Bosons with pair hopping on the maple-leaf lattice at filling 1/2

Each site of the infinite maple-leaf lattice (the 3.3.3.3.6 tiling, whose bonds form disjoint hexagons, disjoint triangles and dimers) holds any number of bosons, n = b†b. A site has 2 hexagon bonds, 2 triangle bonds and 1 dimer bond.
H = −Σ_hexagon K_ij − Σ_triangle K_ij − 3 Σ_dimer K_ij + Σ u_i, with K_ij = b_i†b_j + (3/2)b_i†²b_j² + h.c. and u = 30n(n − 1).
Bound e, the lowest energy per site at mean density ⟨n⟩ = 1/2.

Bounds and percentage ranges are rounded outwards (lower ends down, upper ends up). Gaps and other percentages come from the printed numbers.

Anderson's bound writes H as a sum of overlapping cluster Hamiltonians h, each at least its lowest level. Single bonds need no chemical potential here. Each h conserves N = Σ n, so small N can be diagonalized (levels at or near the minimum are rounded down, to certified floors). For the tail of large N, h is bounded by a sum of one-site floors, since K_ij ≤ κ_i + κ_j with κ = −½n + (3/2)n².
A hexagon bond has h = −K₁₂ + (1/7)(u₁ + u₂). On |1, 1⟩, |2, 0⟩ (symmetrized) it is [0, −2; −2, 39/7]. For N = 0…2 the lowest levels are 0, −1.0001, −0.644. For whole n the floor is (39/14)n² − (53/14)n ≥ 5n − 45/7 on each end, so h ≥ 5N − 90/7, which is at least 2.1428 from N = 3 on.
A triangle bond has the same h as a hexagon bond.
A dimer bond has 3 times the h of a hexagon bond.
So e ≥ −1.0001 − 1.0001 + 1/2 × (−3.0003) ≥ −3.501.

For the star of bonds around a site, let h be 0.52u + 0.89n at the centre, plus the mean of 0.14u + 0.33n − K over its 2 hexagon neighbours, plus the mean of 0.14u + 0.33n − K over its 2 triangle neighbours, plus 0.2u + 0.47n − 1.5K for its dimer neighbour. For N = 0…7 the lowest levels are 0, −1.196, −1.462, −1.4829, −1.296, −0.852, 0.65, 4.336. For whole n the floor is 10.35n² − 12.96n ≥ 2n − 4.61 on the centre, 1.35n² − 1.685n ≥ 2n − 2.335 on each of 2 tips, 1.35n² − 1.685n ≥ 2n − 2.335 on each of 2 tips and 3.75n² − 4.78n ≥ 2n − 3.03 on one tip, so h ≥ 2N − 16.98, which is at least −0.98 from N = 8 on. The stars add up to H with u replaced by u + 2.02n, so e ≥ −1.01 − 1.4829 ≥ −2.493.

Trial states bound e from above. The best Gutzwiller product of one-site states that was found has probabilities P(0), P(1), … ≈ 0.507, 0.487, 0.006, <0.001, … with |⟨b⟩| = 0.58. From its unrounded amplitudes, on-site energy 0.4 and hopping −2.43 give e ≤ −2.030. Products of clusters of 2 sites, holding all the dimer bonds, give −2.147. Those of 4 sites, holding 1/4 of the hexagon bonds, 1/4 of the triangle bonds and all the dimer bonds, give −2.167.

In the table, a cluster's bonds first have equal weights within a class, each with its share of its ends. Then each u, n and bond gets its own weight. The chemical potential is optimized for every entry. Sectors up to the listed N are certified one by one, on symmetric states, which hold the lowest level by Perron–Frobenius. A star's rim is the bonds among its tips. Gaps from the reweighted bounds to −2.167 are relative to T = 2.52, the size of the hopping energy in the cluster product.
clusters | sites | N ≤ | states in the largest sector | e ≥ (equal) | e ≥ (reweighted) | gap | seconds
bonds | 2, 2, 2 | 24 | 13 | −3.501 | −3.501 | 53% | 0.4
triangles | 3, 3 | 5 | 21 | −2.718 | −2.682 | 20% | 0.1
two triangles on one bond | 4, 4 | 6 | 84 | −2.697 | −2.671 | 20% | 0.4
stars | 6 | 9 | 728 | −2.494 | −2.493 | 13% | 0.6
stars with their rims | 6 | 11 | 4368 | −2.532 | −2.523 | 14% | 18

For the stars, leaving the weights of n or of u unoptimized gives −2.494 or −2.494. With all weights free, also making equivalent sites agree on every P(n) up to n = 4 adds nothing visible. At the reweighted optimum (−2.493) the 6-site cluster has N = 3, and P(n) ≈ 0.506, 0.488, 0.006, <0.001, … on a site of degree 5, against 0.506, 0.488, 0.006, <0.001, … in the cluster product. Thus −2.493 ≤ e ≤ −2.167, and the Gutzwiller bound is too high by 5.4% to 19% of T.

With the hopping scaled by s, using reweighted stars:
s | e ≥ | Gutzwiller e ≤ | its largest |⟨b⟩|
1/4 | −0.564 | −0.451 | 0.52
1/2 | −1.163 | −0.933 | 0.53
3/4 | −1.803 | −1.455 | 0.55
5/4 | −3.242 | −2.678 | 0.60
As e is concave in s, the true hopping energy at s = 1 is at least (−3.242 + 2.167)/0.25 = −4.3 and at most (−2.167 + 0.564)/0.75 < −2.137.